Kerr modes with pair creation on an infinite decorated chain of three sites per cell

The a are boson annihilation operators, with no limit on the numbers n = a†a. H is the sum of h over all shifts of the site numbers by multiples of 3. Enclose the ground-state energy per cell, e₀, for
  (a) h = −4a₁†a₁ − 4a₂†a₂ + 4a₃†a₃ + a₁†²a₁² + 3a₂†²a₂² + a₃†²a₃² − (8a₁ + 8a₂ + 8a₃ + a₁a₂ + a₁a₄ + 6a₂a₃ + 2a₂a₅ + a₃a₄ + h.c.)
  (b) h = −4a₁†a₁ + 6a₃†a₃ + a₁†²a₁² + a₂†²a₂² + a₃†²a₃² − (8a₁ + 4a₂ + 4a₃ + 4a₁a₂ + 4a₁a₄ + 6a₂a₃ + 6a₂a₅ + 4a₃a₄ + h.c.)
  (c) h = 4a₁†a₁ − 8a₂†a₂ + 2a₃†a₃ + 2a₁†²a₁² + a₂†²a₂² + a₃†²a₃² − (6a₁ + 6a₂ + 8a₃ + 6a₁a₂ + 6a₁a₄ + 3a₂a₃ + 2a₂a₅ + 3a₃a₄ + h.c.)
  (d) h = −8a₁†a₁ + a₂†a₂ − 8a₃†a₃ + 3a₁†²a₁² + a₂†²a₂² + a₃†²a₃² − (6a₁ + 4a₂ + 4a₃ + 4a₁a₂ + 4a₁a₄ + 3a₂a₃ + a₂a₅ + 3a₃a₄ + h.c.)

Bounds are rounded outwards (lower ones down, upper ones up). Percentages come from the rounded numbers as printed.

(a) With |A|² = A†A, put each term that changes the n's into a square:
  |a₁ − a₂†|² = 1 + a₁†a₁ + a₂†a₂ − (a₁a₂ + h.c.)
  |a₁ − a₄†|² = 1 + a₁†a₁ + a₄†a₄ − (a₁a₄ + h.c.)
  6|a₂ − a₃†|² = 6 + 6a₂†a₂ + 6a₃†a₃ − (6a₂a₃ + h.c.)
  2|a₂ − a₅†|² = 2 + 2a₂†a₂ + 2a₅†a₅ − (2a₂a₅ + h.c.)
  (1/6)|3a₃ − 2a₄†|² = 2/3 + (3/2)a₃†a₃ + (2/3)a₄†a₄ − (a₃a₄ + h.c.)
  (4/5)|−5 + 2a₁|² = 20 + (16/5)a₁†a₁ − (8a₁ + h.c.)
  4|−2 + a₂|² = 16 + 4a₂†a₂ − (8a₂ + h.c.)
  4|−2 + a₃|² = 16 + 4a₃†a₃ − (8a₃ + h.c.)
Since a†²a² = n(n − 1), what is left, up to shifts, is −188/3 and a function of each whole number n:
  n₁(n₁ − 1) − (163/15)n₁ ≥ −176/5, at n₁ = 6
  3n₂(n₂ − 1) − 19n₂ ≥ −40, at n₂ = 4
  n₃(n₃ − 1) − (15/2)n₃ ≥ −18, at n₃ = 4
The squares are nonnegative, so adding all this gives e₀ ≥ −2338/15 ≥ −155.8667.

For an upper bound, take coherent states with α = (2.4, 1.8, 1.8) in every cell, which replace each a and a† by its α. Then ⟨h⟩ = −4·5.76 − 4·3.24 + 4·3.24 + 33.1776 + 3·10.4976 + 10.4976 − 16·2.4 − 16·1.8 − 16·1.8 − 2·4.32 − 2·5.76 − 12·3.24 − 4·3.24 − 2·4.32 = −124.512.

Hence −155.8667 ≤ e₀ ≤ −124.512, a gap of 25% of the trial energy's depth below the vacuum (at 0).

(b) Take
  4|a₁ − a₂†|² = 4 + 4a₁†a₁ + 4a₂†a₂ − (4a₁a₂ + h.c.)
  4|a₁ − a₄†|² = 4 + 4a₁†a₁ + 4a₄†a₄ − (4a₁a₄ + h.c.)
  (1/2)|3a₂ − 4a₃†|² = 8 + (9/2)a₂†a₂ + 8a₃†a₃ − (6a₂a₃ + h.c.)
  6|a₂ − a₅†|² = 6 + 6a₂†a₂ + 6a₅†a₅ − (6a₂a₅ + h.c.)
  (2/3)|3a₃ − 2a₄†|² = 8/3 + 6a₃†a₃ + (8/3)a₄†a₄ − (4a₃a₄ + h.c.)
  (8/3)|−3 + a₁|² = 24 + (8/3)a₁†a₁ − (8a₁ + h.c.)
  (4/3)|−3 + a₂|² = 12 + (4/3)a₂†a₂ − (4a₂ + h.c.)
  2|−2 + a₃|² = 8 + 2a₃†a₃ − (4a₃ + h.c.)
What is left, up to shifts, is −206/3 and
  n₁(n₁ − 1) − (64/3)n₁ ≥ −374/3, at n₁ = 11
  n₂(n₂ − 1) − (131/6)n₂ ≥ −781/6, at n₂ = 11
  n₃(n₃ − 1) − 10n₃ ≥ −30, at n₃ = 5
So e₀ ≥ −707/2 = −353.5.

For an upper bound, take coherent states with α = (3.2, 3.2, 2.2) in every cell. Then ⟨h⟩ = −4·10.24 + 6·4.84 + 104.8576 + 104.8576 + 23.4256 − 16·3.2 − 8·3.2 − 8·2.2 − 8·10.24 − 8·10.24 − 12·7.04 − 12·10.24 − 8·7.04 = −300.6992.

Hence −353.5 ≤ e₀ ≤ −300.6992, a gap of 18% of the trial energy's depth below the vacuum (at 0).

(c) Take
  |3a₁ − 2a₂†|² = 4 + 9a₁†a₁ + 4a₂†a₂ − (6a₁a₂ + h.c.)
  6|a₁ − a₄†|² = 6 + 6a₁†a₁ + 6a₄†a₄ − (6a₁a₄ + h.c.)
  (1/2)|2a₂ − 3a₃†|² = 9/2 + 2a₂†a₂ + (9/2)a₃†a₃ − (3a₂a₃ + h.c.)
  2|a₂ − a₅†|² = 2 + 2a₂†a₂ + 2a₅†a₅ − (2a₂a₅ + h.c.)
  3|a₃ − a₄†|² = 3 + 3a₃†a₃ + 3a₄†a₄ − (3a₃a₄ + h.c.)
  (3/5)|−5 + 2a₁|² = 15 + (12/5)a₁†a₁ − (6a₁ + h.c.)
  2|−3 + a₂|² = 18 + 2a₂†a₂ − (6a₂ + h.c.)
  4|−2 + a₃|² = 16 + 4a₃†a₃ − (8a₃ + h.c.)
What is left, up to shifts, is −137/2 and
  2n₁(n₁ − 1) − (112/5)n₁ ≥ −372/5, at n₁ = 6
  n₂(n₂ − 1) − 20n₂ ≥ −110, at n₂ = 10
  n₃(n₃ − 1) − (19/2)n₃ ≥ −55/2, at n₃ = 5
So e₀ ≥ −1402/5 = −280.4.

For an upper bound, take coherent states with α = (2.4, 3.2, 2.2) in every cell. Then ⟨h⟩ = 4·5.76 − 8·10.24 + 2·4.84 + 2·33.1776 + 104.8576 + 23.4256 − 12·2.4 − 12·3.2 − 16·2.2 − 12·7.68 − 12·5.76 − 6·7.04 − 4·10.24 − 6·5.28 = −233.1216.

Hence −280.4 ≤ e₀ ≤ −233.1216, a gap of 20% of the trial energy's depth below the vacuum (at 0).

(d) Take
  4|a₁ − a₂†|² = 4 + 4a₁†a₁ + 4a₂†a₂ − (4a₁a₂ + h.c.)
  4|a₁ − a₄†|² = 4 + 4a₁†a₁ + 4a₄†a₄ − (4a₁a₄ + h.c.)
  (1/4)|4a₂ − 3a₃†|² = 9/4 + 4a₂†a₂ + (9/4)a₃†a₃ − (3a₂a₃ + h.c.)
  |a₂ − a₅†|² = 1 + a₂†a₂ + a₅†a₅ − (a₂a₅ + h.c.)
  3|a₃ − a₄†|² = 3 + 3a₃†a₃ + 3a₄†a₄ − (3a₃a₄ + h.c.)
  3|−2 + a₁|² = 12 + 3a₁†a₁ − (6a₁ + h.c.)
  (2/5)|−5 + 2a₂|² = 10 + (8/5)a₂†a₂ − (4a₂ + h.c.)
  (4/3)|−3 + a₃|² = 12 + (4/3)a₃†a₃ − (4a₃ + h.c.)
What is left, up to shifts, is −193/4 and
  3n₁(n₁ − 1) − 26n₁ ≥ −70, at n₁ = 5
  n₂(n₂ − 1) − (53/5)n₂ ≥ −168/5, at n₂ = 6
  n₃(n₃ − 1) − (175/12)n₃ ≥ −182/3, at n₃ = 8
So e₀ ≥ −212.5167.

For an upper bound, take coherent states with α = (2.2, 2.2, 2.6) in every cell. Then ⟨h⟩ = −8·4.84 + 4.84 − 8·6.76 + 3·23.4256 + 23.4256 + 45.6976 − 12·2.2 − 8·2.2 − 8·2.6 − 8·4.84 − 8·4.84 − 6·5.72 − 2·4.84 − 6·5.72 = −169.12.

Hence −212.5167 ≤ e₀ ≤ −169.12, a gap of 26% of the trial energy's depth below the vacuum (at 0).